Frustrating spins 1/2 on a 10-site fragment of the face-centred cubic lattice

All 10 sites have spin s = 1/2. H = Σ J Sᵢ·Sⱼ over 21 bonds:
J = 1 on 1–2, 1–4, 1–5, 2–3, 3–5, 3–7, 4–8, 6–8, 6–10, 7–10, 8–9, 9–10
J = x on 1–3, 2–5, 4–5, 4–6, 4–7, 5–7, 6–7, 6–9, 8–10
As x rises from 0, bound the first point x* at which the ground state's total spin changes.

Bounds are rounded outwards (lower ones down, upper ones up), and the intercepts and slopes of the states' lines are rounded up. Percentages come from the printed bounds.

Write H = A + xB. For x ≤ 0, Lieb–Mattis applies to the sublattices {1,3,8,10} and {2,4,5,6,7,9}, of spins 4×1/2 = 2 and 6×1/2 = 3, so S = 1. Let E be the lowest energy with S = 1, and F that of the other 5 sectors. Certified diagonalization (<0.1 s) gives, at x = 0:
S | multiplets | energy ≥ | slope ⟨B⟩ ≤
0 | 42 | −4.246 | 0.166
1 | 90 | −4.807 | 1.915
2 | 75 | −3.564 | 1.918
3 | 35 | −1.809 | 2.110
4 | 9 | 0.499 | 2.251
The one sector left out has energy ≥ 2.999.

Split B into solvable pieces, with S(…) summing spins:
  0.25 S(4,5,7)² ≥ 0.25×(1/2)×(3/2) = 0.1875; likewise S(4,6,7)²
  0.5 S₅·S(2,4) ≥ −0.5×(1/2)×(1 + 1) = −0.5; likewise S₅·S(2,7), S₆·S(4,9) and S₆·S(7,9)
  S₁·S₃ ≥ −(1/2)×(1/2 + 1) = −0.75; likewise S₈·S₁₀
Pairs in several pieces get their full J: 2×0.5 = 1 on 2–5, 4–5, 4–7 (and pairs equivalent by symmetry). Subtract the squares' s(s+1) terms, 1.5×0.75 = 1.125. So B ≥ 2×0.1875 − 4×0.5 − 2×0.75 − 1.125 = −4.25. By Weyl, F ≥ −4.246 − 4.25x while E's state at x = 0 gives E ≤ −4.806 + 1.915x, so x* ≥ 0.56/6.165 ≥ 0.0908.

E and F are concave, so they lie above their chords and below their states' lines ⟨A⟩ + x⟨B⟩. The spin holds while one of E's lines is under F's chords, and has changed once one of F's lines is under E's chords. A coarse scan first finds the spin changed at x = 0.5, so start there.
x = 0.5: E ≥ −3.949 with line −4.648 + 1.402x, and F ≥ −4.175 (S = 0) with line −4.229 + 0.11x.
  −4.648 + 1.402x minus F's chord is −0.402 at 0 and 0.228 at 0.5, so x* ≥ 0.5×0.402/0.63 ≥ 0.319.
  −4.229 + 0.11x minus E's chord is 0.578 at 0 and −0.225 at 0.5, so x* ≤ 0.5×0.578/0.803 ≤ 0.360.
x = 0.35: E ≥ −4.178 with line −4.75 + 1.638x, and F ≥ −4.193 (S = 0) with line −4.238 + 0.132x.
  −4.75 + 1.638x minus F's chord is −0.504 at 0 and 0.0163 at 0.35, so x* ≥ 0.35×0.504/0.5203 ≥ 0.3390.
  −4.238 + 0.132x minus E's chord is 0.569 at 0 and −0.0138 at 0.35, so x* ≤ 0.35×0.569/0.5828 ≤ 0.3418.
x = 0.34: E ≥ −4.1938 with line −4.7547 + 1.6499x, and F ≥ −4.1941 (S = 0) with line −4.2391 + 0.1326x.
  −4.7547 + 1.6499x minus F's chord is −0.5087 at 0 and 0.000366 at 0.34, so x* ≥ 0.34×0.5087/0.509066 ≥ 0.3397.
  −4.2391 + 0.1326x minus E's chord is 0.5679 at 0 and −0.000216 at 0.34, so x* ≤ 0.34×0.5679/0.568116 ≤ 0.3399.

So 0.3397 ≤ x* ≤ 0.3399. The width is 0.059% of the lower end, and Weyl's bound reached 27% of that end. To first order in x, S = 0 would cross at (−4.246 + 4.807)/(1.915 − 0.166) ≈ 0.321. Classical spins start to cant near 0.293. Further diagonalization finds a ground state with S = 0 at x = 0.341, 0.5, 1, 1.5, 2, 3, 5 and 10.